Ground-state phase diagram of the hard-core lattice gas on the rectangular lattice

The infinite rectangular lattice consists of the integer points (x, y), with metric R² = x² + 2y². Each site has an occupation n = 0 or 1, and H = Σ V nᵢnⱼ − Σ μ nᵢ, counting each pair once, with couplings labelled by symmetry class. No two particles may form a pair of class 1, 2, 3, 4 or 5.

class | R² | example | pairs per site
1 | 1 | (0,0) to (1,0) | 1
2 | 2 | (0,0) to (0,1) | 1
3 | 3 | (0,0) to (1,1) | 2
4 | 4 | (0,0) to (2,0) | 1
5 | 6 | (0,0) to (2,1) | 2
6 | 8 | (0,0) to (0,2) | 1
7′ | 9 | (0,0) to (3,0) | 1
8 | 11 | (0,0) to (3,1) | 2

Bound the ground-state energy per site, E₀, for all real V₆, V₇′, V₈ and μ.

With spatial averages θ = ⟨n⟩ and P = ⟨nᵢnⱼ⟩, the energy per site is E = −μθ + V₆P₆ + V₇′P₇′ + 2V₈P₈. An inequality that holds in every state of a small cluster can be averaged over all the cluster's symmetry images. That makes it a linear constraint on these moments in any configuration, periodic or not. Below, a, b, c, … are the values on a cluster's sites, in order, and brackets give the classes of their pairs.

On the pair a (0,0), b (0,2) [in class 6], L₁ = ⟨b(1−a)⟩ = θ − P₆ ≥ 0.
On the right triangle a (0,0), b (3,0), c (0,1) [ac excluded; ab in class 7′; bc in 8], the integer N = a−b+c has ⟨N⟩ = θ and ⟨N²⟩ = 3θ − 2P₇′ − 2P₈, so N(N−1) ≥ 0 gives L₂ = θ − P₇′ − P₈ ≥ 0.
On a (0,−1), b (0,0), c (3,0), d (0,1) [ab, bd excluded; ad in 6; bc in 7′; ac, cd in 8], N = a+b−c+d has ⟨N⟩ = 2θ and ⟨N²⟩ = 4θ + 2P₆ − 2P₇′ − 4P₈, so N(N−1) ≥ 0 gives L₃ = θ + P₆ − P₇′ − 2P₈ ≥ 0.
On a (−1,0), b (0,0), c (1,0), d (2,0), e (−1,1), f (0,1), g (1,1), k (2,1) [ab, ac, ae, af, ag, bc, bd, be, bf, bg, bk, cd, ce, cf, cg, ck, df, dg, dk, ef, eg, fg, fk, gk excluded; ad, ek in 7′; ak, de in 8], N = a+b+c+d+e+f+g+k has ⟨N⟩ = 8θ and ⟨N²⟩ = 8θ + 4P₇′ + 4P₈, so (N−1)(N−2) ≥ 0 gives L₄ = 1 − 8θ + 2P₇′ + 2P₈ ≥ 0.

These, with the obvious P₆ ≥ 0, P₇′ ≥ 0 and P₈ ≥ 0, enclose a polytope with 7 vertices. As E is linear, its least value at a vertex bounds E₀ from below.

vertex | k with Lₖ = 0 | θ | P₆ | P₇′ | P₈ | E
I | 1, 2, 3 | 0 | 0 | 0 | 0 | 0
II | 1, 2, 4 | 1/6 | 1/6 | 1/6 | 0 | (V₆ + V₇′ − μ)/6
III | 1, 2, 3, 4 | 1/6 | 1/6 | 0 | 1/6 | (V₆ + 2V₈ − μ)/6
IV | 2, 3, 4 | 1/6 | 0 | 1/6 | 0 | (V₇′ − μ)/6
V | 3, 4 | 1/7 | 0 | 0 | 1/14 | (V₈ − μ)/7
VI | 1, 4 | 1/8 | 1/8 | 0 | 0 | (V₆ − μ)/8
VII | 4 | 1/8 | 0 | 0 | 0 | −μ/8

Periodic structures realize these:
I: the empty lattice.
II: particles only where 2x + 3y ≡ 0 mod 6 (6-site cell).
III: particles only where x + 3y ≡ 0 mod 6 (6-site cell).
IV: particles only where 2x − y ≡ 0 mod 6 (6-site cell).
V: particles only where 2x − y ≡ 0 mod 7 (7-site cell).
VI: particles only at (0,0), with periods (0,2), (4,0) (8-site cell).
VII: particles only at (0,0), with periods (2,2), (2,−2) (8-site cell).

As all 7 are realized, the bound is always exact. A realized vertex is a ground state wherever no adjacent vertex (in brackets) is lower, for example:
V: μ ≥ V₈ (I), 7V₆ + 8V₈ ≥ μ (III), 7V₇′ ≥ 6V₈ + μ (IV), μ ≥ 8V₈ (VII).
VI: μ ≥ V₆ (I), V₆ + 4V₇′ ≥ μ (II), V₆ + 8V₈ ≥ μ (III), V₆ ≤ 0 (VII).
VII: μ ≥ 0 (I), 4V₇′ ≥ μ (IV), 8V₈ ≥ μ (V), V₆ ≥ 0 (VI).

The last table starts from the box in which each moment has its own range, and admits the Lₖ by cluster size. It counts the region's vertices and those that a structure realizes. The searches whose results were kept took 0.02 s, with candidate clusters and inequalities already listed.

inequalities | vertices | realized | relative volume
none | 16 | 1 | 19000
up to 2 sites | 12 | 1 | 9520
up to 3 sites | 7 | 1 | 2380
up to 4 sites | 7 | 1 | 1980
up to 8 sites | 7 | 7 | 1.00